Is Seidl's plan optimal for three particles with a Lorentzian repulsion?

On a continuous line, the unit cells from x = 0 to 6 have constant densities ρ = A 0.2, B 0.4, C 0.7, D 0.5, E 0.5, F 0.7. Pairs at distance d repel with w = 4/(d² + 4). V is the least mean repulsion of any plan, a joint distribution of the 3 positions with density ρ.

Bounds on V are rounded outwards (lower ones down, upper ones up), and percentages come from the printed numbers. Numbers after “at least” are rounded down, and those after “within” up.

With ∫xρ = 10.3 and ∫x²ρ = 43.000, the mean d² of a pair is at most (43.000 − 106.09/3) ≈ 7.637, which would need a fixed centre of mass. As w is falling and convex in d², V ≥ 1.031.

The running totals of ρ are 0.2, 0.6, 1.3, 1.8, 2.3, 3. Seidl's plan puts particles where they reach t, t + 1 and t + 2, for t uniform in (0, 1), moving linearly through
t | positions | repulsion, at the unrounded positions
0 | 0, 2.57, 4.4 | 1.093
0.2 | 1, 2.86, 4.8 | 1.268
0.3 | 1.25, 3, 5 | 1.288
0.6 | 2, 3.6, 5.43 | 1.408
0.8 | 2.29, 4, 5.71 | 1.407
1 | 2.57, 4.4, 6 | 1.408
Integrating over t gives V ≤ 1.329675. The plan would be optimal if w were convex in d, but w is concave below d ≈ 1.15. The tangent at d = 2 stays under w down to 0, and using it on that stretch makes w convex and gives V ≥ 1.322829. The two differ because neighbours come within 1.60.

A plan on cell centres becomes a continuous one, with the same distances, when all particles slide together across their cells. This one gives V ≤ 1.403:
probability | cells | d | repulsion, rounded
0.2 | ACE | 2, 4, 2 | 0.500 + 0.200 + 0.500 = 1.200
0.4 | BDF | 2, 4, 2 | 0.500 + 0.200 + 0.500 = 1.200
0.1 | CCE | 0, 2, 2 | 1.000 + 0.500 + 0.500 = 2.000
0.1 | CDF | 1, 3, 2 | 0.800 + 0.308 + 0.500 = 1.608
0.2 | CEF | 2, 3, 1 | 0.500 + 0.308 + 0.800 = 1.608

For a lower bound, take any plan and round each coordinate up or down at random, independently and without bias, to a mesh of spacing h. That adds a variance of h²/6 on average, so if w″ ≤ κ the repulsion rises by at most κh²/6 for each pair, or κh²/2 in all. Here w″ peaks at d² = 4, and κ = 0.125 suffices. Whatever the plan, each cell's weight goes equally to its ends, giving node occupations m. So for any potential u on the nodes, the rounded plan costs at least the mesh bound, Σmu + min(repulsion − Σu), minimized over all their configurations. For h = 1, with an optimal u rounded:
x = 0, 1, 2, 3, 4, 5, 6: m = 0.1, 0.3, 0.55, 0.6, 0.5, 0.6, 0.35; u = 0, 0.254, 0.662, 1.054, 1.054, 0.692, 0.285
Rounded down, Σmu is 2.1146 and the minimum is −0.801, with particles at 2, 4 and 6.

Finer meshes, with upper bounds from sliding plans across cells of side h (the best of which stands for V in gap/V), give
h | nodes | mesh bound | κh²/2, rounded up | V ≥ | V ≤ | gap/V | time
1 | 7 | 1.313 | 0.063 | 1.250 | 1.403 | 12% | 0.01 s
1/2 | 13 | 1.3339 | 0.0157 | 1.3182 | 1.3443 | 2.0% | <0.01 s
1/4 | 25 | 1.3295 | 0.0040 | 1.3255 | 1.3343 | 0.66% | 0.01 s
1/8 | 49 | 1.32965 | 0.00098 | 1.32867 | 1.33078 | 0.16% | 0.03 s
1/16 | 97 | 1.32968 | 0.00025 | 1.32943 | 1.32993 | 0.038% | 0.1 s
1/32 | 193 | 1.329683 | 0.000062 | 1.329621 | 1.329739 | 0.0089% | 0.7 s

The best of these bounds are 1.329621 ≤ V ≤ 1.329675, so Seidl's plan is within 0.0041%, but not proved optimal. Changing the range in w = s/(d² + s), and taking the better of the mesh h = 1/16 and the bounds from Seidl's plan:
s | V ≥ | V ≤ | Seidl's plan | which is
0.25 | 0.1617 | 0.1618 | 0.1618 | optimal, as the tangent at d = 0.5 leaves w unchanged at all its distances
1 | 0.5400 | 0.5401 | 0.5401 | optimal, as the tangent at d = 1 leaves w unchanged at all its distances
9 | 1.85153 | 1.85185 | 1.86674 | too high by at least 0.80%
36 | 2.5245 | 2.5248 | 2.5606 | too high by at least 1.4%